Quantum Max Cut on a graph with 14 vertices and 24 edges, with weights

On 14 qubits, hᵢⱼ = (1 − SWAPᵢⱼ)/2 projects on a singlet. Bound the top eigenvalue λ of Σ w hᵢⱼ over the 24 edges:
w = 2 on 1–2, 1–4, 2–3, 2–10, 3–4, 4–10, 9–10, 9–12, 9–14, 10–11, 11–12, 11–14
w = 1 on 2–7, 2–9, 2–11, 4–5, 4–9, 4–11, 5–6, 6–7, 6–8, 6–13, 8–9, 11–13

Bounds are rounded outwards (lower ones down, upper ones up). Percentages come from the printed bounds, and the share of λ that the cut achieves is rounded down.

Any state's score bounds λ from below. A maximum cut, {1,3,5,7,8,10,12,13,14} | {2,4,6,9,11}, misses 2–9, 2–11, 4–9, 4–11, and scores 32/2 as a product state. Singlets on the matching 2–10, 3–4, 6–7, 9–14, 11–12 leave 1/4 on the other edges, and score 9 + 27/4 = 15.75.

From above, a star of d edges has Σh ≤ (d+1)/2, so the positive parts of 2⟨h⟩ − 1 form a fractional matching. Its dual, yᵢ + yⱼ ≥ w with y = 2 on {2,4,9,11} and 1 on {6} (0 elsewhere), gives λ ≤ (36 + 9)/2 = 22.5.

Squares of Hermitian operators are nonnegative, and expand by h² = h and {hᵢⱼ, hᵢₖ} = (hᵢⱼ + hᵢₖ − hⱼₖ)/2. Images are under the 32 symmetries generated by (12 14), (8 13)(9 11), (2 4)(5 7), (1 3) and (1 12)(2 9)(3 14)(4 11)(5 13)(7 8).
  (2 − (h₁,₂ + h₂,₃ + h₂,₁₀))² = 4 − 2(h₁,₂ + h₂,₃ + h₂,₁₀) − 0.5(h₁,₃ + h₁,₁₀ + h₃,₁₀), weight 4, 4 images
  (6 − 3(h₁,₂ + h₂,₃) − h₂,₇ − 2h₂,₁₀)² = 36 − 18(h₁,₂ + h₂,₃) − 7h₂,₇ − 13h₂,₁₀ − 4.5h₁,₃ − 1.5(h₁,₇ + h₃,₇) − 3(h₁,₁₀ + h₃,₁₀) − h₇,₁₀, weight 2, 4 images
  (9 − 4(h₁,₂ + h₂,₃) − 2h₂,₇ − (h₂,₉ + h₂,₁₁) − 3h₂,₁₀)² ≤ 81 − 34(h₁,₂ + h₂,₃) − 19h₂,₇ − 10(h₂,₉ + h₂,₁₁) − 27h₂,₁₀ − 1.5(h₉,₁₀ + h₁₀,₁₁) (non-edges dropped), weight 4, 4 images
  (5 − 2(h₅,₆ + h₆,₇ + h₆,₈ + h₆,₁₃))² = 25 − 10(h₅,₆ + h₆,₇ + h₆,₈ + h₆,₁₃) − 2(h₅,₇ + h₅,₈ + h₅,₁₃ + h₇,₈ + h₇,₁₃ + h₈,₁₃), weight 9
  (2 − (h₂,₁₀ + h₄,₁₀ + h₉,₁₀ + h₁₀,₁₁))² = 4 − 1.5(h₂,₁₀ + h₄,₁₀ + h₉,₁₀ + h₁₀,₁₁) − 0.5(h₂,₄ + h₂,₉ + h₂,₁₁ + h₄,₉ + h₄,₁₁ + h₉,₁₁), weight 18
The weighted sum is ≥ 0, with constant 4×4×4 + 4×2×36 + 4×4×81 + 9×25 + 18×4 = 1945. Dropping non-edges, each coefficient of −h should reach 90w:
  8 edges like 1–2: 4×2 + 2×18 + 4×34 = 180
  2–7, 4–5, 8–9, 11–13: 2×7 + 4×19 = 90
  2–9, 2–11, 4–9, 4–11: 2×4×10 + 18×0.5 = 89, short by 1 each
  2–10, 4–10, 9–10, 10–11: 4×2 + 2×13 + 4×27 + 2×4×1.5 + 18×1.5 = 181
  5–6, 6–7, 6–8, 6–13: 9×10 = 90
Since h ≤ 1, λ ≤ (1945 + 4)/90 < 21.6556.

Diagonalization certifies 20.4088 ≤ λ ≤ 20.4089. Measured from the lower end, the stars are 10% off and these squares 6.1%. At level k of a hierarchy, a semidefinite program finds the best sum of squares of degree-k polynomials in Paulis or swaps:
  Pauli level 1 (20 moments): λ ≤ 30.8157, 51% off
  swap level 1 (344 moments, 0.1 s): λ ≤ 20.5918, 0.90% off
  Pauli level 2 (344 moments, 0.3 s): λ ≤ 20.5313, 0.60% off

Uncertified ⟨h⟩ at swap level 1 (in brackets, the top eigenstate), for one edge of each symmetry class: 0.69 (0.69) on 1–2, 0.47 (0.46) on 2–7, 0.25 (0.23) on 2–9, 0.53 (0.51) on 2–10, 0.62 (0.62) on 5–6.

Total spin 7 scores 0. For each lower total spin S, the top eigenvalue, and its bound from swap level 1 with ⟨hS²⟩ = S(S+1)⟨h⟩ imposed:
  S = 6, irrep [13,1], dimension 14 − 1 = 13: x/2 ≈ 6.446, where x³ − 17x² + 57x − 52 = 0; bound 6.447
  S = 5, irrep [12,2], dimension 91 − 14 = 77: 11.762; bound 11.921
  S = 4, irrep [11,3], dimension 364 − 91 = 273: 15.637; bound 15.936
  S = 3, irrep [10,4], dimension 1001 − 364 = 637: 18.083; bound 18.707
  S = 2, irrep [9,5], dimension 2002 − 1001 = 1001: 20.409; bound 20.592
  S = 1, irrep [8,6], dimension 3003 − 2002 = 1001: 19.889; bound 20.301
  S = 0, irrep [7,7], dimension 3432 − 3003 = 429: 19.466; bound 19.862
Only S = 2 has a bound reaching λ.

By the printed squares alone, the cut achieves 16/21.6556 ≥ 73.8% of λ.